The monomer–dimer gas on a three-dimensional net with coordination 4, 5 and 7

The infinite net has sites A, B and C in each cell (r₁,r₂,r₃). The bonds are A–A(1,0,0), A–A(0,1,0), A–B, A–B(−1,1,0), A–C(0,0,−1), B–B(1,0,0), B–C, C–C(0,1,0) and their translates, where a bare letter means cell 0. Dimers cover bonds, no two sharing a site, with activity z = 2. Bound the pressure p = lim (ln Z)/N per site.

Bounds are rounded outwards (lower ones down, upper ones up), and the gaps between them come from the printed numbers.

By Heilmann–Lieb the matching polynomial's roots are real, with squares x ≤ 4(7 − 1) = 24. So p is the mean of g(x) = ½ ln(1 + 2x), whose derivatives alternate in sign. By Godsil, ⟨xᵏ⟩ counts closed walks of length 2k on the tree of self-avoiding paths.

From A, the paths of 1, 2, … steps number 7, 35, 160, 696, 3084, and the closed walks of 2, 4, … steps 7, 7² + 4×6 + 2×4 + 3 = 84, 7³ + 2×7×35 + 4×6² + 2×4² + 3² + 160 = 1178, then 17824 and 282240.
From B, the paths of 1, 2, … steps number 5, 23, 112, 514, 2316, and the closed walks of 2, 4, … steps 5, 5² + 2×6 + 2×4 + 3 = 48, 5³ + 2×5×23 + 2×6² + 2×4² + 3² + 112 = 580, then 7936 and 117244.
From C, the paths of 1, 2, … steps number 4, 16, 78, 376, 1724, and the closed walks of 2, 4, … steps 4, 4² + 6 + 4 + 2×3 = 32, 4³ + 2×4×16 + 6² + 4² + 2×3² + 78 = 340, then 4276 and 59872.
With seven rings of 4 bonds per cell, the mean first departs from that on the tree of all non-reversing paths at k = 4: 30092/3 − 8×7/3 = 10012.

For k = 0, 1, …, the moments mₖ = ⟨xᵏ⟩ begin 1, 16/3, 164/3, 2098/3, 10012, 459356/3, 7328678/3, 40119012. The means of (24 − x)xᵏ begin 56/3, 220/3, 1838/3, 6772, 261508/3, 3695866/3.

A Gauss, Radau or Lobatto rule replaces the spectrum by a few weighted nodes with the same moments up to order K, fixing none, one or both ends of x's range as nodes. The others are the roots of a polynomial that is orthogonal under the weight which vanishes at those ends. The rule integrates a Hermite interpolant of g, whose remainder has one sign, so rules with a node at 0 give lower bounds and the others upper bounds.
K = 1: Lobatto gives (7/9) g(0) + (2/9) g(24), so p ≥ 0.432.
   Gauss gives g(16/3), so p ≤ 1.229.
K = 2: Radau gives (59/123) g(0) + (64/123) g(41/4), so p ≥ 0.798.
   Radau gives (784/843) g(55/14) + (59/843) g(24) ≈ 1.0143 + 0.1362, so p ≤ 1.151.
K = 3: Lobatto gives 0.41204 g(0) + 0.56104 g(919/110) + (139/5163) g(24) ≈ 0 + 0.806 + 0.052, so p ≥ 0.858.
   Gauss, from the roots of 118x² − 1835x + 3336, gives 0.7152 g(2.102) + 0.2848 g(13.45) ≈ 0.590 + 0.474, so p ≤ 1.064.
K = 4: Radau, from the roots of 1668x² − 34126x + 131075, gives 0.3071 g(0) + 0.5183 g(5.124) + 0.1746 g(15.33) ≈ 0 + 0.6272 + 0.3016, so p ≥ 0.928.
   Radau, from the roots of 13632x² − 183334x + 272819, gives 0.65173 g(1.7040) + 0.3375 g(11.74) + 0.010807 g(24) ≈ 0.48340 + 0.53964 + 0.02103, so p ≤ 1.045.
K = 5: Lobatto, from the roots of 272819x² − 5047738x + 16977962, gives 0.27953 g(0) + 0.50239 g(4.419) + 0.21383 g(14.08) + 0.0042453 g(24) ≈ 0 + 0.574 + 0.361 + 0.008, so p ≥ 0.943.
   Gauss, from the roots of 120761x³ − 3043438x² + 18396570x − 16192622, gives 0.51470 g(1.0574) + 0.3656 g(7.721) + 0.11974 g(16.424) ≈ 0.2924 + 0.5118 + 0.2109, so p ≤ 1.016.

Gaps are relative to the last row's midpoint, p ≈ 0.985, and K = 9 is skipped.
K | p ≥ | p ≤ | gap/p
6 | 0.964 | 1.009 | 4.6%
7 | 0.969 | 0.998 | 2.9%
8 | 0.976 | 0.996 | 2.0%
10 | 0.9817 | 0.9896 | 0.80%
11 | 0.9824 | 0.9878 | 0.55%
These rules and 11 exact moments took 2 s. The Mayer series begins 16/3 − 164/3 + 8392/9 − 20024 ≈ −19141, with growing terms. At K = 8, knowing only x ≤ 48 gives p ≤ 0.997, and having no ceiling p ≤ 0.998, which multiply the gap by 1.1 and 1.1.

The covered share of the sites is ρ = ⟨zx/(1 + zx)⟩. Its derivatives in x alternate too, and the rules without the top node are Padé approximants. These are the first few.
ρ ≤ 16z/(3 + 16z) ≤ 0.9143
ρ ≥ 64z/(12 + 123z) ≥ 0.4961
ρ ≤ (1888z + 10008z²)/(354 + 5505z + 10008z²) ≤ 0.8524
ρ ≥ (26688z + 272464z²)/(5004 + 102378z + 393225z²) ≥ 0.6413
ρ ≤ (1932176z + 28890204z² + 48577866z³)/(362283 + 9130314z + 55189710z² + 48577866z³) ≤ 0.8090
K = 11 gives 0.739 ≤ ρ ≤ 0.760. The Bethe approximation, which ignores rings, gives p ≈ 0.9843, and that is not excluded by the bounds.